A quantum dot of 20 unit cubes in four layers

Layer 1:
· · · · ·
· · · · ·
· · · · ·
A · · · ·

Layer 2:
· · · · ·
· · · · ·
B C D E ·
F G · · ·

Layer 3:
· · · H ·
· · I J ·
· K L M ·
· · · · ·

Layer 4:
· · · · ·
· · N O ·
· P Q R ·
· · · S T

Layers are stacked along z, with x to the right and y up the page. Bound the lowest eigenvalue λ of the continuum −∇² in the union of A to T, with ψ = 0 on its surface. Then bound the probabilities of some well-occupied cubes.

Bounds, including those on probabilities, are rounded outwards (lower ones down, upper ones up). Gaps and the probabilities' ranges come from the printed bounds.

Enlarging the dot lowers λ, so the enclosing 5×4×4 box gives λ ≥ π²(1/25 + 1/16 + 1/16) ≥ 1.628. The ball of the same volume 20, with a radius just under 1.6839, lies lower too (Faber–Krahn), so λ ≥ π²/1.6839² ≥ 3.480. Along a wall-to-wall chord of length ℓ, the kinetic energy is at least π²/ℓ² per unit probability. Summed over the axis-parallel chords through a point, 1/ℓ² is 1/9 + 1/9 + 1/9 = 1/3 in M and R; 1/16 + 1/9 + 1/4 = 61/144 in C; 1/9 + 1/9 + 1/4 = 17/36 in L and Q; 1/9 + 1/4 + 1/4 = 11/18 in J and O; 1/4 + 1/4 + 1/4 = 3/4 in F, I and N; 1/16 + 1/9 + 1 = 169/144 in D and E; and no less in A, B, G, H, K, P, S and T. So λ ≥ π²/3 ≥ 3.289.

A plane section, which costs at least its own lowest level (certified separately), can replace two of the chords. Each cube then pays for its section and for the chord normal to it.

normal | sections and their lower bounds | a cheapest cube | λ ≥
x | EHJMORS 4.29; DILNQ 4.69; CGKP 9.35; ABF 9.58; T 19.73 | E: 4.29 + π²/16 | 4.90
y | BCDEKLMPQR 2.17; IJNO 4.93; AFG 9.58; ST 12.33; H 19.73 | M: 2.17 + π²/9 | 3.26
z | NOPQRST 4.45; HIJKLM 4.48; BCDEFG 4.69; A 19.73 | P: 4.45 + π²/9 | 5.54

The inscribed 2×2×2 box IJLMNOQR gives λ ≤ 3π²/4 ≤ 7.403. A better trial state mixes the normalized ground states of two boxes, each extended by zero: u₁ on IJLMNOQR (2×2×2, level 7.403) and u₂ on CDEKLMPQR (3×1×3, level 12.07). Where they overlap, (∫uᵢuⱼ, ∫∇uᵢ·∇uⱼ) is (0.394, 1.84) for u₁u₂. These are rounded to the safe side, and ψ = 5u₁ + u₂ has ∫ψ² ≥ 29.94 and ∫|∇ψ|² ≤ 215.545, so λ ≤ 7.200.

Hersch's method gives each shared face its own number p, and adds p∫ψ² over that face to the energy on one side and −p∫ψ² on the other, which changes nothing in total. Each cube then separates into intervals with these Robin coefficients at their ends (∞ at walls), and λ is at least the lowest cube's level. The table gives each interval's two coefficients and its ground state, with rounded constants and coordinates measured within the cube, and adds up the exact levels, each rounded down.

cube | x ends: ground state | y | z | level ≥
A | (∞, ∞): sin(πx) | (∞, ∞): sin(πy) | (∞, −3.6): sinh(3.59z) | 9.86 + 9.86 − 12.93 = 6.79
B | (∞, −2.4): sinh(2.36x) | (0, ∞): cos(πy/2) | (∞, ∞): sin(πz) | −5.56 + 2.46 + 9.86 = 6.76
C | (2.4, −0.9): sinh(0.666x + 0.29) | (2.9, ∞): sin(2.44(1−y)) | (∞, −0.7): sin(0.921z) | −0.45 + 5.96 + 0.84 = 6.35
D | (0.9, 0.2): cos(0.959x − 0.75) | (∞, ∞): sin(πy) | (∞, −2.1): sinh(2.03z) | 0.91 + 9.86 − 4.12 = 6.65
E | (−0.2, ∞): sin(1.43(1−x)) | (∞, ∞): sin(πy) | (∞, −2.4): sinh(2.36z) | 2.05 + 9.86 − 5.56 = 6.35
F | (∞, −1.7): sinh(1.55x) | (∞, 0): sin(πy/2) | (3.6, ∞): sin(2.53(1−z)) | −2.42 + 2.46 + 6.39 = 6.43
G | (1.7, ∞): sin(2.22(1−x)) | (∞, −2.9): sinh(2.88y) | (∞, ∞): sin(πz) | 4.94 − 8.31 + 9.86 = 6.49
H | (∞, ∞): sin(πx) | (−3.6, ∞): sinh(3.59(1−y)) | (∞, ∞): sin(πz) | 9.86 − 12.93 + 9.86 = 6.79
I | (∞, 0.1): sin(1.63x) | (−0.7, ∞): sin(0.921(1−y)) | (∞, 0.2): sin(1.69z) | 2.66 + 0.84 + 2.85 = 6.35
J | (−0.1, ∞): sin(1.50(1−x)) | (−0.3, 3.6): sin(1.01(1−y) + 0.27) | (∞, 0.4): sin(1.79z) | 2.26 + 1.01 + 3.20 = 6.47
K | (∞, −2.1): sinh(2.03x) | (∞, ∞): sin(πy) | (0.7, 0.2): cos(0.889z − 0.67) | −4.12 + 9.86 + 0.78 = 6.52
L | (2.1, 0.2): sin(1.21x + 0.52) | (∞, 0.7): sin(1.92y) | (2.1, 0.1): sin(1.15z + 0.50) | 1.46 + 3.68 + 1.33 = 6.47
M | (−0.2, ∞): sin(1.43(1−x)) | (∞, 0.3): sin(1.74y) | (2.4, 0): cos(1.13(1−z)) | 2.05 + 3.03 + 1.27 = 6.35
N | (∞, 0.1): sin(1.63x) | (−0.3, ∞): sin(1.35(1−y)) | (−0.2, ∞): sin(1.43(1−z)) | 2.66 + 1.82 + 2.05 = 6.53
O | (−0.1, ∞): sin(1.50(1−x)) | (0.1, ∞): sin(1.63(1−y)) | (−0.4, ∞): sin(1.26(1−z)) | 2.26 + 2.66 + 1.59 = 6.51
P | (∞, −2.3): sinh(2.25x) | (∞, ∞): sin(πy) | (−0.2, ∞): sin(1.43(1−z)) | −5.06 + 9.86 + 2.05 = 6.85
Q | (2.3, −0.1): sin(1.05x + 0.43) | (∞, 0.3): sin(1.74y) | (−0.1, ∞): sin(1.50(1−z)) | 1.09 + 3.03 + 2.26 = 6.38
R | (0.1, ∞): sin(1.63(1−x)) | (3.1, −0.1): sin(1.13y + 0.35) | (0, ∞): cos(πz/2) | 2.66 + 1.28 + 2.46 = 6.40
S | (∞, 3.6): sin(2.53x) | (∞, −3.1): sinh(3.09y) | (∞, ∞): sin(πz) | 6.39 − 9.54 + 9.86 = 6.71
T | (−3.6, ∞): sinh(3.59(1−x)) | (∞, ∞): sin(πy) | (∞, ∞): sin(πz) | −12.93 + 9.86 + 9.86 = 6.79

Hence λ ≥ 6.35, set by C, E, I and M, which beats the planes' 5.54. Subdividing tightens this. Each row below uses the optimal p on its grid for the lower bound, and Rayleigh–Ritz with piecewise triquadratic functions for the upper one. Graded parts grow as 1:3:5 from both ends.

parts per side | numbers p | functions | lower | upper | gap/upper | time
1 | 28 | 59 | 6.45 | 6.93 | 6.9% | 10 ms
2 equal | 352 | 823 | 6.58 | 6.84 | 3.8% | 80 ms
4 equal | 3328 | 8303 | 6.68 | 6.81 | 1.9% | 1.2 s
4 graded | 3328 | 8303 | 6.720 | 6.800 | 1.2% | 1.1 s
6 graded | 11808 | 30119 | 6.754 | 6.795 | 0.60% | 12 s

Add a potential ±v where the ground state has probability P. As a trial state it gives λ(±v) ≤ λ ± vP, so with λ ≤ 6.795, Hersch's lower bounds on λ(+v) and λ(−v) confine P.

place | v | λ(+v) ≥ | λ(−v) ≥ | proved range of P | best trial state
L | 2 | 7.039 | 6.297 | 12.2% to 24.9% | 17.9%
M | 2 | 6.955 | 6.416 | 8.0% to 19.0% | 13.4%
Q | 2 | 6.951 | 6.420 | 7.8% to 18.8% | 13.1%